Sharing out the kinetic energy in Li₂H₄⁹⁺ as a square bipyramid

Nuclei 1–4 (charge 1) are at height z = 0, 0.7 from the z axis, at azimuths 0°, 90°, 180° and 270°; nucleus 5 (charge 3) is at (0,0,0.8); nucleus 6 (charge 3) is at (0,0,−0.8). They are held fixed. An electron in ℝ³, at distances r₁, …, r₆ from them, has H = −½Δ − 1/r₁ − 1/r₂ − 1/r₃ − 1/r₄ − 3/r₅ − 3/r₆ in atomic units. How well do fragments of fewer than 6 nuclei bound its ground energy E from below?

Bounds are rounded outwards (lower ones down, upper ones up). Gaps, and the percentages of them closed, come from the printed bounds.

The point group D₄h makes the sites within {1–4} and {5,6} equivalent. The distances are
site | to 1 | to 2 | to 3 | to 4 | to 5 | to 6
1 | 0 | 0.990 | 1.4 | 0.990 | 1.06 | 1.06
5 | 1.06 | 1.06 | 1.06 | 1.06 | 0 | 1.6

If H is an average of Hamiltonians with charges on fewer sites, E is at least the average of their ground energies, since H's ground state is a trial state for each of these fragments. If each fragment's weight is shared among its images under D₄h, it's enough to match the total charges 4 on {1–4} and 6 on {5,6}. Single atoms do best with charge 10 each and the weights 2/5 and 3/5, which gives E ≥ −50. For more sites, a search with linear programs picks weights, and charges in steps of 0.5. Pairs are certified in spheroidal coordinates, larger fragments by Birman–Schwinger.

With nearest-neighbour pairs:
−½Δ − 4/r₁ − 6/r₅ (sites 1.06 apart) ≥ −21.80, weight 1
Its images average to H, so E ≥ −21.80.

With all pairs:
−½Δ − 5/r₁ − 5/r₃ (sites 1.4 apart) ≥ −16.22, weight 2/5
−½Δ − 5/r₅ − 5/r₆ (sites 1.6 apart) ≥ −15.69, weight 3/5
The charges add up: (2/5)(10) = 4 on {1–4}; (3/5)(10) = 6 on {5,6}. So E ≥ −(2/5)(16.22) − (3/5)(15.69) ≥ −15.91.

With triples:
−½Δ − 3.5/r₁ − 3.5/r₃ − 3/r₅ (sites 1.4, 1.06, 1.06 apart) ≥ −12.44, weight 1/4
−½Δ − 3/r₁ − 3.5/r₅ − 3.5/r₆ (sites 1.06, 1.06, 1.6 apart) ≥ −12.13, weight 3/4
The charges add up: (1/4)(7) + (3/4)(3) = 4 on {1–4}; (1/4)(3) + (3/4)(7) = 6 on {5,6}. So E ≥ −(1/4)(12.44) − (3/4)(12.13) ≥ −12.21.

With quadruples:
−½Δ − 2/r₁ − 2/r₃ − 3/r₅ − 3/r₆ (sites 1.4, 1.06, 1.06, 1.06, 1.06, 1.6 apart) ≥ −11.04, weight 1
Its images average to H, so E ≥ −11.04.

All 6 nuclei together, with 20 Sturmian shells each, give −10.920 ≤ E ≤ −10.906 in 4.8 s. Gaps are measured from −10.906.
fragments | site sets tried | lower | gap/(−E) | previous gap closed | added time
atoms | 2 | −50 | 358% | – | –
nearest-neighbour pairs | 2 | −21.80 | 100% | 72% | 0.5 s
all pairs | 4 | −15.91 | 46% | 54% | 0.3 s
triples | 4 | −12.21 | 12% | 74% | 7.8 s
quadruples | 4 | −11.04 | 1.2% | 90% | 15 s
About 10% of the last gap is slack in the fragments' own floors, judging by uncertified energies.

By weight, the chosen pairs are 1.52 apart, against 1.12 over all 15 pairs. Searching again without one pair and its equivalents takes −15.91 to −21.80 for {5,6} and −16.69 for {1,3}. The pair bound lets each fragment choose its own state, with these uncertified moments:
state | ⟨−½Δ⟩ | ⟨1/r⟩ at 1–4 | ⟨1/r⟩ at 5,6
{1,3}, charges 5, 5 | 11.9 | 2.81 | –
{5,6}, charges 5, 5 | 12.2 | – | 2.79
all 6 | 3.4 | 1.14 | 1.63
On average they pay 12.1 of kinetic energy for 28.0 of attraction, where the real state pays 3.4 for 14.3.

The nuclei repel by at least 33.67, so the −21.80 from nearest-neighbour pairs, unlike the atoms' bound, puts this geometry above −4.5, the energy of Li²⁺ and 5 distant bare nuclei.